Moment hierarchy for the spin-1/2 Heisenberg model on the trellis lattice, J = (−1, 1, 0.3)

Spins 1/2 sit on the infinite trellis lattice (3³.4²). Its 2D cell has two sites (A1, A2), and A1(1,0) is A1 shifted by (1,0) cells. Each cell's five bonds form three symmetry classes:
class 1, J₁ = −1: A1–A1(1,0), A2–A2(1,0) (making chains)
class 2, J₂ = 1: A1–A2, A1–A2(1,0) (making chains)
class 3, J₃ = 0.3: A1–A2(0,1) (making dimers)
H = Σ J Sᵢ·Sⱼ counts each bond once, with ħ = 1. Bound the ground-state energy per site, e.

Bounds and proved ranges are rounded outwards (lower ends down, upper ends up), and a tiny safety margin can shift even round values. Gaps and percentages come from the printed numbers.

Let c₁, c₂, c₃ be the means of ⟨S·S⟩ over each class. Then e = −c₁ + c₂ + 0.15 c₃. Adding angular momenta shows −c₁ ≥ −1/4 on a bond, 2c₂ ≥ −1 on a two-arm star (A1, A2, A2(1,0)) and 2c₂ + c₃ ≥ −5/4 on a three-arm star (A1, A2, A2(1,0), A2(0,1)). Multiplying by 1, 0.35 and 0.15 and summing gives e ≥ −0.7875.

Any state bounds e from above. These repeat a unit along the given cell vectors, perhaps with commuting or disjoint gates on top, so that interval arithmetic can evaluate them on the infinite lattice.
optimized unit | repeated by | e ≤
two unentangled spins | (1,0) (0,1) | −0.5375 + 10⁻⁶
two spins with 5 commuting gates exp(−iθSᶻSᶻ), one a bond, in local axes | (1,0) (0,1) | −0.6336
one 16-site cluster | (3,1) (2,−2) | −0.6441
one 16-site cluster joined by one 4-site gate | (3,1) (2,−2) | −0.6563

The matrix ⟨P†Q⟩ over any list of operators is positive semidefinite in every state. A ground state averaged over symmetries keeps its energy, so entries can be equated under translations and 4 point operations, and many vanish or coincide by spin symmetries and time reversal. Optimizing over the remaining entries, or moments, is a semidefinite program, whose dual certificate is verified in interval arithmetic. The list is centred on A1, with 1 included, and reach is the sum of an operator's sites' distances from the centre, in bonds. For example, with A1, A1(1,0), A2 as sites 0 to 2, the matrix's real part, summed over components, includes
P \ Q | S₀ | S₁ | S₂ | iS₀×S₁ | iS₀×S₂
S₀ | 3/4 | c₁ | c₂ | −c₁ | −c₂
S₁ | c₁ | 3/4 | ⟨S₁·S₂⟩ | c₁ | 0
S₂ | c₂ | ⟨S₁·S₂⟩ | 3/4 | 0 | c₂
iS₀×S₁ | −c₁ | c₁ | 0 | 3/8 − (1/2)c₁ | (1/2)⟨S₁·S₂⟩
iS₀×S₂ | −c₂ | 0 | c₂ | (1/2)⟨S₁·S₂⟩ | 3/8 − (1/2)c₂

rung | operators added (how many) | moments | e ≥ | relative gap to −0.6563 | uncertified c₁, c₂, c₃ | seconds
1 | Sᵢ to reach 1 (6) | 7 | −1.6126 | 146% | 0.75, −0.75, −0.75 | <0.1
2 | Sᵢ to reach 4 (51) | 74 | −1.6126 | 146% | 0.75, −0.75, −0.75 | <0.1
3 | Sᵢ·Sⱼ on bonds to reach 4 (28) | 138 | −0.7857 | 20% | 0.25, −0.48, −0.42 | 0.1
4 | Sᵢ×Sⱼ on bonds to reach 5 (52) | 392 | −0.6968 | 6.2% | 0.23, −0.44, −0.19 | 0.3
5 | rank-2 SᵢSⱼ on bonds to reach 4 (28) | 392 | −0.6968 | 6.2% | 0.23, −0.44, −0.19 | 0.4
6 | products of spins two steps apart to reach 3 (87) | 1026 | −0.6842 | 4.3% | 0.22, −0.43, −0.18 | 1
7 | three-spin products to reach 2 (40) | 1357 | −0.6786 | 3.4% | 0.22, −0.43, −0.18 | 2
8 | Sᵢ to reach 6 (106); Sᵢ·Sⱼ on bonds to reach 5 (52); Sᵢ×Sⱼ on bonds to reach 6 (61); rank-2 SᵢSⱼ on bonds to reach 5 (52); products of spins two steps apart to reach 4 (186); three-spin products to reach 5 (240) | 6977 | −0.6737 | 2.7% | 0.22, −0.43, −0.17 | 120
Rank 2 is the symmetric traceless part of the tensor product, and pairs two steps apart get all three products. Three-spin products live on connected triples, as Sᵢ(Sⱼ·Sₖ) and Sᵢ·(Sⱼ×Sₖ). The levels of a three-arm star require 2c₂ + c₃ ≥ −1.25, but rungs 1, 2 and 3 have −2.25, −2.25 and −1.38. Rung 4 has −1.07.

Starting from rung 7's −0.6786, each group of operators is either dropped or extended by one shell, and the extensions' gains were used to choose rung 8:
operators | e ≥ if dropped | next reach (how many) | moments | e ≥ if extended
Sᵢ | −0.6894 | 5 (76) | 1698 | −0.6775
Sᵢ·Sⱼ on bonds | −0.6787 | 5 (52) | 1506 | −0.6786
Sᵢ×Sⱼ on bonds | −0.6870 | 6 (61) | 1468 | −0.6783
rank-2 SᵢSⱼ on bonds | −0.6786 | 5 (52) | 1506 | −0.6786
products of spins two steps apart | −0.6852 | 4 (186) | 2115 | −0.6770
three-spin products | −0.6842 | 3 (104) | 1647 | −0.6771
Dropping Sᵢ costs most, 0.0108 or 48% of that rung's gap. Adding Sᵢ·Sⱼ on bonds gained 0.8269 at first, but only 0.0001 of that is lost by dropping them now.

Rung 8 raises the −0.7875 worked out above to −0.6737, with a separate certificate that isn't printed. So −0.6737 ≤ e ≤ −0.6563, which is 0.1188 to 0.1362 below the unentangled state's −0.5375. Quantum Monte Carlo on 960 sites at temperature 1/40 gives an uncertified −0.6631 ± 0.0001, 61% of the way from the lower bound to the upper. Minimizing and maximizing a mean under rung 7 and e ≤ −0.6563 bounds it too.
symmetry-averaged mean | rung 8, uncertified | best trial state | proved range
c₁ | 0.223 | 0.221 | 0.188 to 0.244
c₂ | −0.425 | −0.416 | −0.448 to −0.372
c₃ | −0.172 | −0.128 | −0.330 to 0.031
S·S on A1–A2(1,1) (2 steps) | −0.147 | not run | −0.273 to 0.048
S·S on A1–A2(−1,0) (2 steps) | −0.234 | not run | −0.310 to −0.157
S·S on A1–A2(2,1) (3 steps) | −0.140 | not run | −0.288 to 0.084
S·S on A1–A1(1,1) (3 steps) | 0.138 | not run | not run
S·S on A1–A1(2,1) (4 steps) | 0.135 | not run | not run

At other values of the spin S, rung 7 and a state with commuting gates, its repeating unit and angles chosen afresh for each row, give these bounds, beside the rung's uncertified means, all divided by S²:
S | e/S² ≥ | e/S² ≤ | relative gap | c₁ | c₂ | c₃ | S·S on A1–A2(1,1)
1 | −2.4013 | −2.3225 | 3.4% | 0.95 | −1.32 | −0.89 | −0.83
3/2 | −2.3096 | −2.2613 | 2.1% | 0.97 | −1.20 | −0.94 | −0.90
2 | −2.2667 | −2.2321 | 1.6% | 0.98 | −1.15 | −0.96 | −0.93
5/2 | −2.2420 | −2.2151 | 1.2% | 0.98 | −1.12 | −0.97 | −0.94
3 | −2.2259 | −2.2039 | 1.0% | 0.98 | −1.10 | −0.97 | −0.95